A moment hierarchy for spins 1 on a 14-site fragment of the simple cubic lattice

All 14 sites have spin s = 1. H = Σ J Sᵢ·Sⱼ over 21 bonds:
J = 1 on 1–3, 1–7, 2–3, 2–9, 3–4, 3–5, 3–10, 4–11, 5–13, 6–7, 6–9, 7–8, 7–10, 8–11, 9–10, 9–12, 10–11, 10–13, 11–14, 12–13, 13–14
It has 4,782,969 states and 8 site symmetries. Enclose its ground-state energy E₀.

Bounds, including those in the coupled state's steps, are rounded outwards (lower ones down, upper ones up). Gaps and percentages come from the printed bounds.

Luttinger–Tisza. As a matrix, J + diag(μ) ⪰ 0 for μ = 2 on {1,2,4,5,6,8,12,14}, 5 on {3,10} and 4 on {7,9,11,13}. Then H + ½Σ μSᵢ² is a sum of squares, and E₀ ≥ −½Σ μ s(s+1) = −½(8×2×2 + 2×5×2 + 4×4×2) ≥ −42.000. With s² instead, unentangled states have ⟨H⟩ ≥ −21.000.

Or split H into solvable pieces and their symmetry images, and add up the minima. S(A) sums the spins on the sites A:
  S₃·S(1,2,4,5,10) ≥ −1×(5 + 1) = −6
  S₇·S(1,6,8,10) ≥ −1×(4 + 1) = −5; likewise S₉·S(2,6,10,12), S₁₁·S(4,8,10,14) and S₁₃·S(5,10,12,14)
So E₀ ≥ −6 − 4×5 = −26. Luttinger–Tisza's optimum would make S₃·S(1,2,4,5,10) ≈ −10.0, below its minimum.

From above, couple spins of sizes a and b to c (a ⊗ b → c), step by step. In a coupled state Sᵢ acts as gᵢS(A) (projection theorem), with g = 1 at first. Joining A to B adds the energy K times the product S(A)·S(B), where K = Σ J gᵢgⱼ over the bonds between them:
  Align S(1,4) to 2: g = 1/2.
  Align S(2,6,10,12) to 4: g = 1/4.
  Align S(5,14) to 2: g = 1/2.
  Align S(7,11) to 2: g = 1/2.
  S(2,6,10,12) with S₉, 4 ⊗ 1 → 3: product (12 − 20 − 2)/2 = −5, K = 4×1×(1/4) = 1, energy −5; g scales by (20 − 5)/12 = 5/4 and −1/4.
  S(2,6,9,10,12) with S(5,14), 3 ⊗ 2 → 5: product (30 − 12 − 6)/2 = 6, K = 0, energy 0; g scales by (12 + 6)/30 = 3/5 and 2/5.
  S(2,5,6,9,10,12,14) with S₁₃, 5 ⊗ 1 → 4: product (20 − 30 − 2)/2 = −6, K = 2×1×(1/5) + 2×1×(3/16) = 0.775, energy −4.65; g scales by (30 − 6)/20 = 6/5 and −1/5.
  S(1,4) with S(2,5,6,9,10,12,13,14), 2 ⊗ 4 → 6: product (42 − 6 − 20)/2 = 8, K = 0, energy 0; g scales by (6 + 8)/42 = 1/3 and 2/3.
  S(1,2,4,5,6,9,10,12,13,14) with S₃, 6 ⊗ 1 → 5: product (30 − 42 − 2)/2 = −7, K = 2×1×(1/6) + 2×1×(3/20) + 1×(4/25) = 119/150, energy −833/150; g scales by (42 − 7)/30 = 7/6 and −1/6.
  S(1…6,9,10,12,13,14) with S₈, 5 ⊗ 1 → 6: product (42 − 30 − 2)/2 = 5, K = 0, energy 0; g scales by (30 + 5)/42 = 5/6 and 1/6.
  S(1…6,8,9,10,12,13,14) with S(7,11), 6 ⊗ 2 → 4: product (20 − 42 − 6)/2 = −14, K = 2×1×(35/216)×(1/2) + 3×1×(7/48)×(1/2) + 2×1×(1/6)×(1/2) + 1×(7/45)×(1/2) = 2701/4320, energy < −8.753.
So E₀ ≤ −5 − 4.65 − 833/150 − 8.753 < −23.956, with S = 4.

Matrix-product states of spin 4 keeping 10, 30, 100 and 300 multiplets (4 s) certify E₀ ≤ −25.086, −25.214, −25.219 and −25.219. From below, minimize ⟨H⟩ over moments that obey ⟨O†O⟩ ≥ 0 for O in a growing span of operators, and two commutator conditions that any ground state meets. Quadratics are Sᵢ·Sⱼ, Sᵢ×Sⱼ and the symmetric traceless tensors SᵢᵃSⱼᵇ (also with i = j). Gaps are relative to the best trial energy, −25.219:
  the identity and the 14 spins, which is Luttinger–Tisza with the best μ (20 moments, <0.1 s): E₀ ≥ −42.000, gap 67%
  + quadratics on the 21 bonds (162 moments, 0.1 s): E₀ ≥ −26.530, gap 5.2%
  + quadratics on 57 pairs within distance 2 (531 moments, 0.2 s): E₀ ≥ −25.432, gap 0.84%
  + quadratics on all 91 pairs (636 moments, 0.8 s): E₀ ≥ −25.318, gap 0.39%
  + ⟨[H, Sᵢ·Sⱼ×Sₖ]⟩ = 0 (636 moments, 0.6 s): E₀ ≥ −25.316, gap 0.38%
  + ⟨[O†, [H, O]]⟩ ≥ 0 (636 moments, 2 s): E₀ ≥ −25.303, gap 0.33%
  + Sᵢ(Sⱼ·Sₖ) and Sᵢ·Sⱼ×Sₖ on connected sites (2653 moments, 9 s): E₀ ≥ −25.234, gap 0.059%
So −1.8025 ≤ E₀/14 ≤ −1.8013. Entanglement gains at least −21 + 25.219 = 4.219, and the enclosure's width, 0.015, is 0.36% of that.

The quadratics gain 16.682 in reaching −25.318. That bound falls to −26.496 (7% of the gain lost) without Sᵢ·Sⱼ, falls to −31.104 (35% of the gain lost) without Sᵢ×Sⱼ and barely changes without the tensors.

Uncertified mean ⟨Sᵢ·Sⱼ⟩ in the last relaxation (trial state in brackets), for 43 of the 91 pairs:
  distance 1: −1.185 (−1.185) on 4 pairs like 1–3, −1.252 (−1.252) on 4 pairs like 1–7, −1.094 (−1.093) on 3–10, −1.244 (−1.244) on 8 pairs like 6–7, −1.109 (−1.108) on 4 pairs like 7–10
  distance 2: 0.935 (0.935) on 4 pairs like 1–2, 0.928 (0.928) on 2 pairs like 1–5
  distance 3: −0.866 (−0.867) on 8 pairs like 1–9
  distance 4: 0.874 (0.876) on 8 pairs like 1–12
The pieces' gap of 3.1% arises as the trial state's unrounded correlations give S₃·S(1,2,4,5,10) ≈ −5.83 against −6 and S₇·S(1,6,8,10) ≈ −4.85 against −5.

With ⟨H⟩ at most the trial energy, quadratics and commutators certify that in any ground state ⟨Sᵢ·Sⱼ⟩ on 3–10 is in [−1.16, −0.995], out of [−2, 1]. Likewise 19.4 ≤ S(S+1) ≤ 20.6, so the total spin is 4. As no loop is frustrated, Lieb–Mattis agrees.